Choosing among the T1 and T2′ conditions

Example 1: BCl at 1.80 Å (singlet), in cc-pVDZ

BCl, with its nuclei 1.80 Å apart along z. We keep 10 electrons in 26 localized RHF/cc-pVDZ orbitals, and freeze 12 core electrons. Filled in Hartree–Fock: 1 = s(B), 2 = σ(B–Cl), 3 = sp(Cl), 4 = px(Cl), 5 = py(Cl). Empty: 6 = px(B), 7 = py(B), 8 = σ*(B–Cl). Outer (empty, and beyond the valence shells): 9–17 = s, px, py, pz, dxy, dyz, dz², dxz, dx²−y² on B; 18–26 = s, px, py, pz, dxy, dyz, dz², dxz, dx²−y² on Cl.

H is the Hamiltonian in these orbitals, defined by its integrals rounded to doubles, and E₀ is its lowest singlet energy, in this finite basis and not the continuum. Energies are in millihartree, measured from the Hartree–Fock energy, rounded to −484.13561 hartree. Hartree–Fock means the solution that our iterations reach, which need not be the lowest. Bounds are proved, rounding errors included, and other numbers are only computed. The bounds are rounded outwards, and the windows between them come from the printed numbers. A solve can stop short of its optimum, usually by under 0.1 millihartree, so two solves of the same program can differ slightly.

A lower bound L comes from a semidefinite program that writes H − L as a sum of squares, plus terms that vanish at this electron number and spin. The P, Q and G conditions supply the squares O†O in which O is a sum of terms a_p a_q (P), of terms a†_p a†_q (Q), or of terms a†_p a_q and a constant (G). The T2′ condition supplies (C + u)†(C + u) + (C + v)(C + v)†, whose three-body parts cancel. Here C is a sum of cubic terms a†_p a_q a_r, and u and v are sums of single annihilators. The T1 condition supplies C†C + CC† with C a sum of terms a_p a_q a_r. For a singlet, T1 and T2′ each split by the spin of C, into a doublet and a quartet part. The quartet part of T2′ has no u or v, so it is plain T2. The dual program minimizes the energy over one- and two-electron density matrices that give the vanishing terms a zero mean and no allowed square a negative one. No real state need have these relaxed density matrices. A square's mean is a quadratic form in its coefficients, so each condition says that this form's matrix has no negative eigenvalue. To write it, we normal-order the terms with respect to Hartree–Fock, and count distinct products of spin-orbital operators as orthonormal.

An upper bound comes from a trial state, for which we try two or more choices of orbitals and starting point, suggested by a rough solve with the whole T2′ doublet, and keep the most promising. Apart from the bound, we compute the state's second-order perturbation correction, from a random sample of its terms if there are too many to sum.

A selected-CI trial state of about 2 million determinants in natural orbitals gives E₀ ≤ −232.9, and second-order perturbation theory would lower its energy by 0.30. P, Q and G give E₀ ≥ −295.5, so the window between the bounds is 62.6 wide.

P, Q, G and the whole T2′ doublet give E₀ ≥ −235.5, a window of 2.6. All of T1 and the T2 quartet add less than 0.1 to that.

In full, the cubic conditions have 5850 rows (T1 doublet), 2600 rows (T1 quartet), 17576 rows (T2′ doublet) and 8450 rows (T2 quartet), one for each independent cubic term. We now start again without them, and add only some at a time, chosen by where their three orbital indices lie. Each round tries several additions, and keeps the one that gains most per new row. We stop after nine rounds, or sooner if we have fewer than four additions to try, or if what is left to gain is under 3% of the rise from our first bound to the whole T2′ doublet's. The sets of orbitals are these.
set | what it holds | orbitals
occupied | the filled orbitals | 1–5
empty | the empty orbitals | 6–26
B | the orbitals that involve B | 1, 2, 6–17
correlated | the orbitals whose occupation changes most in the trial state | 1–8, 22, 23, 25, 26

Before trying a change, we find the lowest and the fifth-lowest eigenvalue of the enlarged matrix at the present relaxed density matrices, in thousandths. A negative eigenvalue is a violation, and any above −0.05 is shown as 0.

For each cubic condition we consider all its rows, those with a repeated index, and those with at least one, two or three indices in each set. A round's candidates are the ones that would add at least 20 rows and at least 25% to our cubic rows, with only one of each size for each condition. If there are more than nine, we make a quick estimate of the lowest eigenvalue with each, and try the six with the lowest ratio of that to √(new rows), and three others at random.

Round 1. We try 9 of the 52 candidates.
addition | new rows | lowest eigenvalue | fifth
(a) T2′ doublet, all three indices in the occupied set | 125 | −7.3 | 0
(b) T2′ doublet, at least one index in the occupied set | 8315 | −43.7 | −23.2
(c) T2′ doublet, at least two indices in the empty set | 15876 | −24.3 | −8.4
(d) T2′ doublet, all three indices in the correlated set | 1728 | −32.6 | −18.0
(e) T2′ doublet, at least two indices in the correlated set | 7776 | −38.3 | −24.9
(f) T2′ doublet, a repeated index | 1976 | −32.7 | −6.6
(g) T2 quartet, all three indices in the occupied set | 50 | −3.8 | −0.8
(h) T2 quartet, at least two indices in the empty set | 7665 | −4.8 | −4.4
(i) T2 quartet, a repeated index | 650 | −2.8 | −0.5
Gains (here and below, from the unrounded bounds), largest first: (b) 56.4, (e) 51.2, (c) 37.0, (d) 13.0, (h) 10.8, (f) 7.1, (a) 0.43, (g) 0.35, (i) 0.33.
We add (d), which gives E₀ ≥ −282.5, a window of 49.6.

Round 2, with 1728 rows of T2′ doublet. We try 9 of the 45 candidates.
addition | new rows | lowest eigenvalue | fifth
(a) T1 doublet, at least one index in the B set | 5278 | −5.1 | −2.0
(b) T2′ doublet, at least two indices in the occupied set | 1050 | −7.0 | −3.5
(c) T2′ doublet, at least one index in the occupied set | 6930 | −17.9 | −13.3
(d) T2′ doublet, at least two indices in the empty set | 14798 | −18.1 | −13.3
(e) T2′ doublet, all three indices in the B set | 2619 | −11.3 | −3.5
(f) T2′ doublet, at least two indices in the correlated set | 6048 | −12.1 | −8.9
(g) T2′ doublet, at least one index in the correlated set | 13104 | −18.6 | −13.8
(h) T2′ doublet, a repeated index | 1568 | −6.4 | −3.8
(i) T2 quartet, all three indices in the empty set | 4410 | −0.3 | −0.3
Gains, largest first: (g) 46.8, (c) 44.3, (d) 38.6, (f) 38.1, (b) 23.5, (h) 12.5, (e) 7.9, (a) 1.3, (i) 0.17.
We add (b), which gives E₀ ≥ −259.0, a window of 26.1.

Round 3, with 2778 rows of T2′ doublet. We try 9 of the 39 candidates.
addition | new rows | lowest eigenvalue | fifth
(a) T2′ doublet, at least one index in the occupied set | 5880 | −10.8 | −6.2
(b) T2′ doublet, all three indices in the empty set | 8918 | −3.3 | −2.3
(c) T2′ doublet, in full | 14798 | −12.1 | −6.7
(d) T2′ doublet, all three indices in the B set | 2511 | −5.9 | −2.0
(e) T2′ doublet, at least two indices in the correlated set | 4998 | −7.3 | −3.5
(f) T2′ doublet, at least one index in the correlated set | 12054 | −12.0 | −6.6
(g) T2′ doublet, a repeated index | 1358 | −3.7 | −1.9
(h) T2 quartet, at least two indices in the correlated set | 3732 | −1.2 | −0.6
(i) T2 quartet, in full | 8450 | −1.9 | −1.3
Gains, largest first: (c) 23.5, (f) 23.2, (a) 20.7, (e) 14.6, (b) 7.8, (d) 6.2, (g) 5.4, (i) 1.5, (h) 0.09.
We add (g), which gives E₀ ≥ −253.6, a window of 20.7.

Round 4, with 4136 rows of T2′ doublet. We try 9 of the 35 candidates.
addition | new rows | lowest eigenvalue | fifth
(a) T1 doublet, at least one index in the occupied set | 2770 | 0 | 0
(b) T1 quartet, at least two indices in the correlated set | 1144 | −0.2 | 0
(c) T2′ doublet, at least one index in the occupied set | 5670 | −6.9 | −3.7
(d) T2′ doublet, in full | 13440 | −8.0 | −4.1
(e) T2′ doublet, all three indices in the B set | 2070 | −3.0 | −1.0
(f) T2′ doublet, at least one index in the B set | 12420 | −6.9 | −3.7
(g) T2′ doublet, at least two indices in the correlated set | 4704 | −5.5 | −2.8
(h) T2′ doublet, at least one index in the correlated set | 11256 | −8.0 | −4.0
(i) T2 quartet, at least two indices in the empty set | 7665 | −0.2 | −0.1
Gains, largest first: (d) 18.1, (h) 18.0, (c) 16.3, (f) 15.2, (g) 13.4, (e) 4.4, (a) 0.00, (b) 0.00, (i) 0.00.
We add (c), which gives E₀ ≥ −237.3, a window of 4.4.

In round 5 we try 9 of the 24 candidates, but none gains as much as 0.03, so we stop.

Example 2: PCl at 2.80 Å (singlet), in 6-31G*

The definitions and methods carry over from above, with every symbol now referring to this example.

PCl, with its nuclei 2.80 Å apart along z. We keep 12 electrons in 26 localized RHF/6-31G* orbitals, and freeze 20 core electrons. Filled in Hartree–Fock: 1 = s(P), 2 = px(P), 3 = σ(P–Cl), 4 = s(Cl), 5 = py(Cl), 6 = px(Cl). Empty: 7 = py(P), 8 = σ*(P–Cl). Outer (empty, and beyond the valence shells): 9–17 = s, px, py, pz, dxy, dyz, dz², dxz, dx²−y² on P; 18–26 = s, px, py, pz, dxy, dyz, dz², dxz, dx²−y² on Cl.

Energies are in millihartree, measured from the Hartree–Fock energy, rounded to −800.04597 hartree.

A selected-CI trial state of about 500,000 determinants in localized orbitals gives E₀ ≤ −272.0, and second-order perturbation theory would lower its energy by 1.6. P and G alone give E₀ ≥ −411.7, so the window between the bounds is 139.7 wide.

P, Q, G and the whole T2′ doublet give E₀ ≥ −283.7, a window of 11.7. With all of T1 and the T2 quartet as well, E₀ ≥ −282.7, a window of 10.7.

In full, the cubic conditions have 5850 rows (T1 doublet), 2600 rows (T1 quartet), 17576 rows (T2′ doublet) and 8450 rows (T2 quartet), one for each independent cubic term. The sets of orbitals are these.
set | what it holds | orbitals
occupied | the filled orbitals | 1–6
valence | the valence orbitals | 1–8
empty | the empty orbitals | 7–26
correlated | the orbitals whose occupation changes most in the trial state | 2, 3, 7, 8

We also try Q in every round until we add it.

Round 1. We try Q and 9 of the 54 candidates.
addition | new rows | lowest eigenvalue | fifth
(a) Q, in full | 676 | −139.5 | −51.9
(b) T1 doublet, all three indices in the valence set | 168 | −138.0 | 0
(c) T1 doublet, at least one index in the empty set | 5780 | −140.9 | −140.7
(d) T1 doublet, all three indices in the correlated set | 20 | −106.0 | 0
(e) T1 doublet, at least two indices in the correlated set | 372 | −125.2 | −87.3
(f) T2′ doublet, all three indices in the occupied set | 216 | −87.1 | −56.4
(g) T2′ doublet, all three indices in the valence set | 512 | −188.2 | −134.4
(h) T2′ doublet, all three indices in the correlated set | 64 | −105.6 | −28.1
(i) T2 quartet, all three indices in the valence set | 224 | −50.6 | −30.7
(j) T2 quartet, at least one index in the empty set | 8360 | −48.9 | −26.4
Gains (here and below, from the unrounded bounds), largest first: (c) 46.0, (a) 36.5, (g) 28.8, (j) 22.9, (f) 11.6, (e) 4.6, (i) 4.2, (b) 3.0, (h) 2.1, (d) 1.1.
We add (g), which gives E₀ ≥ −382.9, a window of 110.9.

Round 2, with 512 rows of T2′ doublet. We try Q and 9 of the 44 candidates.
addition | new rows | lowest eigenvalue | fifth
(a) Q, in full | 676 | −35.6 | −16.0
(b) T1 doublet, at least two indices in the occupied set | 790 | −21.1 | −18.6
(c) T1 doublet, at least two indices in the valence set | 1320 | −21.5 | −20.8
(d) T1 doublet, a repeated index | 650 | −30.9 | −29.6
(e) T1 doublet, in full | 5850 | −35.8 | −35.2
(f) T1 quartet, at least two indices in the occupied set | 320 | −10.5 | −5.6
(g) T2′ doublet, at least one index in the occupied set | 9072 | −44.5 | −33.7
(h) T2′ doublet, at least two indices in the correlated set | 864 | −27.2 | −4.9
(i) T2′ doublet, a repeated index | 1800 | −27.9 | −10.8
(j) T2 quartet, a repeated index | 650 | −2.5 | −1.5
Gains, largest first: (g) 81.2, (i) 22.7, (e) 19.6, (h) 12.4, (a) 11.5, (c) 7.0, (d) 4.5, (b) 3.5, (j) 1.2, (f) 0.12.
We add (a), which gives E₀ ≥ −371.4, a window of 99.4.

Round 3, with 512 rows of T2′ doublet and 676 rows of Q. We try 9 of the 44 candidates.
addition | new rows | lowest eigenvalue | fifth
(a) T1 doublet, all three indices in the valence set | 168 | −9.2 | 0
(b) T1 quartet, all three indices in the empty set | 1140 | 0 | 0
(c) T2′ doublet, at least two indices in the valence set | 3456 | −29.2 | −12.0
(d) T2′ doublet, at least one index in the valence set | 11232 | −43.8 | −27.2
(e) T2′ doublet, at least two indices in the correlated set | 864 | −26.1 | −4.9
(f) T2′ doublet, at least one index in the correlated set | 6480 | −33.6 | −16.4
(g) T2′ doublet, a repeated index | 1800 | −18.2 | −8.5
(h) T2 quartet, at least one index in the occupied set | 4650 | −8.8 | −6.9
(i) T2 quartet, in full | 8450 | −8.9 | −7.5
Gains, largest first: (d) 85.4, (c) 60.4, (f) 42.1, (i) 22.0, (g) 19.7, (e) 13.3, (h) 12.0, (a) 0.10, (b) 0.01.
We add (c), which gives E₀ ≥ −311.0, a window of 39.0.

Round 4, with 3968 rows of T2′ doublet and 676 rows of Q. We try 9 of the 29 candidates.
addition | new rows | lowest eigenvalue | fifth
(a) T1 doublet, at least two indices in the empty set | 5060 | −0.5 | 0
(b) T1 doublet, at least one index in the empty set | 5780 | −3.4 | −3.4
(c) T1 quartet, at least one index in the occupied set | 1460 | −4.3 | −3.9
(d) T1 quartet, at least one index in the valence set | 1784 | −4.3 | −4.0
(e) T1 quartet, at least one index in the correlated set | 1060 | −4.1 | −3.7
(f) T2′ doublet, at least one index in the occupied set | 5832 | −9.8 | −6.4
(g) T2′ doublet, at least one index in the correlated set | 3888 | −7.9 | −5.2
(h) T2′ doublet, a repeated index | 1368 | −7.6 | −5.7
(i) T2 quartet, at least one index in the correlated set | 3368 | −2.0 | −0.8
Gains, largest first: (f) 20.7, (h) 12.7, (g) 12.3, (b) 2.2, (i) 0.16, (c) 0.12, (d) 0.12, (e) 0.12, (a) 0.00.
We add (h), which gives E₀ ≥ −298.3, a window of 26.3.

Round 5, with 5336 rows of T2′ doublet and 676 rows of Q. We try 9 of the 25 candidates.
addition | new rows | lowest eigenvalue | fifth
(a) T1 quartet, at least one index in the occupied set | 1460 | −3.8 | −1.7
(b) T1 quartet, at least one index in the valence set | 1784 | −3.9 | −1.8
(c) T1 quartet, at least one index in the empty set | 2580 | −3.9 | −1.8
(d) T1 quartet, in full | 2600 | −3.9 | −1.8
(e) T2′ doublet, at least one index in the occupied set | 5508 | −4.9 | −2.3
(f) T2′ doublet, at least one index in the valence set | 7344 | −5.1 | −3.3
(g) T2′ doublet, all three indices in the empty set | 6732 | −2.9 | −1.4
(h) T2′ doublet, at least one index in the correlated set | 3672 | −3.4 | −1.5
(i) T2 quartet, in full | 8450 | −1.5 | −0.1
Gains, largest first: (f) 13.5, (e) 10.6, (h) 6.4, (g) 4.7, (b) 0.05, (c) 0.05, (d) 0.05, (a) 0.04, (i) 0.02.
We add (e), which gives E₀ ≥ −287.6, a window of 15.6.

Round 6, with 10844 rows of T2′ doublet and 676 rows of Q. We try 9 of the 13 candidates.
addition | new rows | lowest eigenvalue | fifth
(a) T1 doublet, at least one index in the occupied set | 3190 | −0.4 | −0.1
(b) T1 doublet, at least one index in the valence set | 3912 | −0.8 | −0.7
(c) T1 doublet, at least one index in the empty set | 5780 | −2.6 | −2.3
(d) T1 doublet, in full | 5850 | −2.6 | −2.3
(e) T2′ doublet, in full | 6732 | −1.7 | −0.8
(f) T2 quartet, at least one index in the occupied set | 4650 | 0 | 0
(g) T2 quartet, at least one index in the valence set | 5696 | −0.6 | 0
(h) T2 quartet, at least two indices in the empty set | 7340 | −0.1 | 0
(i) T2 quartet, at least one index in the correlated set | 3368 | −0.4 | 0
Gains, largest first: (e) 3.9, (c) 1.3, (d) 1.3, (f) 0.01, (g) 0.01, (h) 0.01, (i) 0.01, (a) 0.00, (b) 0.00.
We add (e), which gives E₀ ≥ −283.7, a window of 11.7.

Example 3: MnClH₃⁻ (singlet), in 6-31G

The definitions and methods carry over from above, with every symbol now referring to this example.

MnClH₃⁻, tetrahedral at the metal. Its nuclei are fixed at these points, in Å:
Mn 0 −0.817 0
Cl 0 1.443 0
H3 −0.787 −1.373 −1.364
H4 1.574 −1.373 0
H5 −0.787 −1.373 1.364
We keep 18 electrons in 32 localized RHF/6-31G orbitals, and freeze 28 core electrons. Filled in Hartree–Fock: 1 = d(Mn), 2 = d′(Mn), 3 = σ(Mn–H3), 4 = σ(Mn–H4), 5 = σ(Mn–H5), 6 = s(Cl), 7 = py(Cl), 8 = px(Cl), 9 = pz(Cl). Empty: 10 = d′′(Mn), 11 = d′′′(Mn), 12 = d′′′′(Mn), 13 = s(Mn). Outer (empty, and beyond the valence shells): 14–25 = s, px, py, pz, px′, py′, pz′, dxy, dyz, dz², dxz, dx²−y² on Mn; 26–29 = s, px, py, pz on Cl; 30 = s on H3; 31 = s on H4; 32 = s on H5.

Energies are in millihartree, measured from the Hartree–Fock energy, rounded to −1610.71315 hartree.

A selected-CI trial state of about 500,000 determinants in localized orbitals gives E₀ ≤ −222.9, and second-order perturbation theory would lower its energy by 7.0. P, Q and G give E₀ ≥ −365.6, so the window between the bounds is 142.7 wide.

P, Q, G and the whole T2′ doublet give E₀ ≥ −243.5, a window of 20.6. With all of T1 and the T2 quartet as well, E₀ ≥ −242.9, a window of 20.0.

In full, the cubic conditions have 10912 rows (T1 doublet), 4960 rows (T1 quartet), 32768 rows (T2′ doublet) and 15872 rows (T2 quartet), one for each independent cubic term. The sets of orbitals are these.
set | what it holds | orbitals
occupied | the filled orbitals | 1–9
Mn | the orbitals that involve Mn | 1–5, 10–25
empty | the empty orbitals | 10–32
correlated | the orbitals whose occupation changes most in the trial state | 10–12

Round 1. We try 9 of the 52 candidates.
addition | new rows | lowest eigenvalue | fifth
(a) T1 doublet, at least two indices in the occupied set | 2103 | −63.2 | −5.3
(b) T1 doublet, a repeated index | 992 | −103.3 | −2.8
(c) T1 quartet, at least two indices in the Mn set | 3640 | −12.7 | −11.5
(d) T2′ doublet, all three indices in the occupied set | 729 | −64.5 | −3.4
(e) T2′ doublet, all three indices in the Mn set | 9261 | −243.0 | −214.4
(f) T2′ doublet, at least two indices in the Mn set | 23814 | −260.9 | −230.5
(g) T2′ doublet, at least two indices in the correlated set | 810 | −97.3 | −44.7
(h) T2′ doublet, at least one index in the correlated set | 8379 | −233.2 | −143.0
(i) T2′ doublet, a repeated index | 3008 | −199.6 | −68.9
Gains (here and below, from the unrounded bounds), largest first: (f) 100, (e) 69.0, (h) 42.7, (i) 16.5, (b) 2.6, (c) 2.3, (g) 2.1, (a) 1.8, (d) 0.20.
We add (e), which gives E₀ ≥ −296.6, a window of 73.7.

Round 2, with 9261 rows of T2′ doublet. We try 9 of the 34 candidates.
addition | new rows | lowest eigenvalue | fifth
(a) T1 doublet, at least one index in the Mn set | 10472 | −15.4 | −7.2
(b) T1 doublet, in full | 10912 | −15.4 | −7.3
(c) T2′ doublet, at least two indices in the occupied set | 4993 | −20.3 | −15.7
(d) T2′ doublet, at least one index in the occupied set | 15436 | −38.5 | −25.5
(e) T2′ doublet, at least two indices in the Mn set | 14553 | −28.3 | −18.9
(f) T2′ doublet, at least one index in the Mn set | 22176 | −34.6 | −25.0
(g) T2′ doublet, at least two indices in the empty set | 18514 | −25.9 | −16.1
(h) T2′ doublet, at least one index in the correlated set | 4950 | −18.3 | −13.6
(i) T2′ doublet, in full | 23507 | −39.6 | −26.8
Gains, largest first: (i) 53.1, (d) 51.1, (f) 44.1, (g) 35.8, (c) 33.2, (e) 31.2, (h) 19.3, (b) 10.0, (a) 5.2.
We add (c), which gives E₀ ≥ −263.4, a window of 40.5.

Round 3, with 14254 rows of T2′ doublet. We try 9 of the 27 candidates.
addition | new rows | lowest eigenvalue | fifth
(a) T1 doublet, at least two indices in the Mn set | 7931 | −4.1 | −1.4
(b) T1 doublet, all three indices in the empty set | 4048 | 0 | 0
(c) T1 quartet, at least one index in the Mn set | 4795 | −3.8 | −3.2
(d) T1 quartet, at least two indices in the empty set | 4048 | −3.7 | −1.8
(e) T2′ doublet, at least one index in the occupied set | 10443 | −9.0 | −4.3
(f) T2′ doublet, at least one index in the Mn set | 17583 | −8.5 | −5.2
(g) T2′ doublet, in full | 18514 | −11.0 | −5.4
(h) T2′ doublet, at least one index in the correlated set | 4446 | −6.1 | −3.7
(i) T2 quartet, at least one index in the occupied set | 10053 | −1.9 | −1.6
Gains, largest first: (g) 19.8, (e) 17.9, (f) 17.3, (h) 10.3, (i) 0.75, (a) 0.46, (c) 0.46, (d) 0.27, (b) 0.03.
We add (h), which gives E₀ ≥ −253.0, a window of 30.1.

Round 4, with 18700 rows of T2′ doublet. We try 9 of the 21 candidates.
addition | new rows | lowest eigenvalue | fifth
(a) T1 doublet, at least one index in the Mn set | 10472 | −1.5 | −1.1
(b) T1 quartet, at least one index in the Mn set | 4795 | −1.0 | −0.6
(c) T1 quartet, at least one index in the empty set | 4876 | −1.1 | −0.7
(d) T1 quartet, in full | 4960 | −1.1 | −0.7
(e) T2′ doublet, at least one index in the occupied set | 8265 | −3.5 | −2.0
(f) T2′ doublet, at least one index in the Mn set | 13137 | −2.8 | −1.9
(g) T2′ doublet, in full | 14068 | −4.1 | −2.4
(h) T2 quartet, at least one index in the Mn set | 15267 | −0.5 | −0.3
(i) T2 quartet, all three indices in the empty set | 5819 | 0 | 0
Gains, largest first: (g) 9.5, (e) 8.6, (f) 6.9, (d) 0.18, (c) 0.17, (b) 0.12, (h) 0.01, (i) 0.01, (a) 0.00.
We add (e), which gives E₀ ≥ −244.4, a window of 21.5.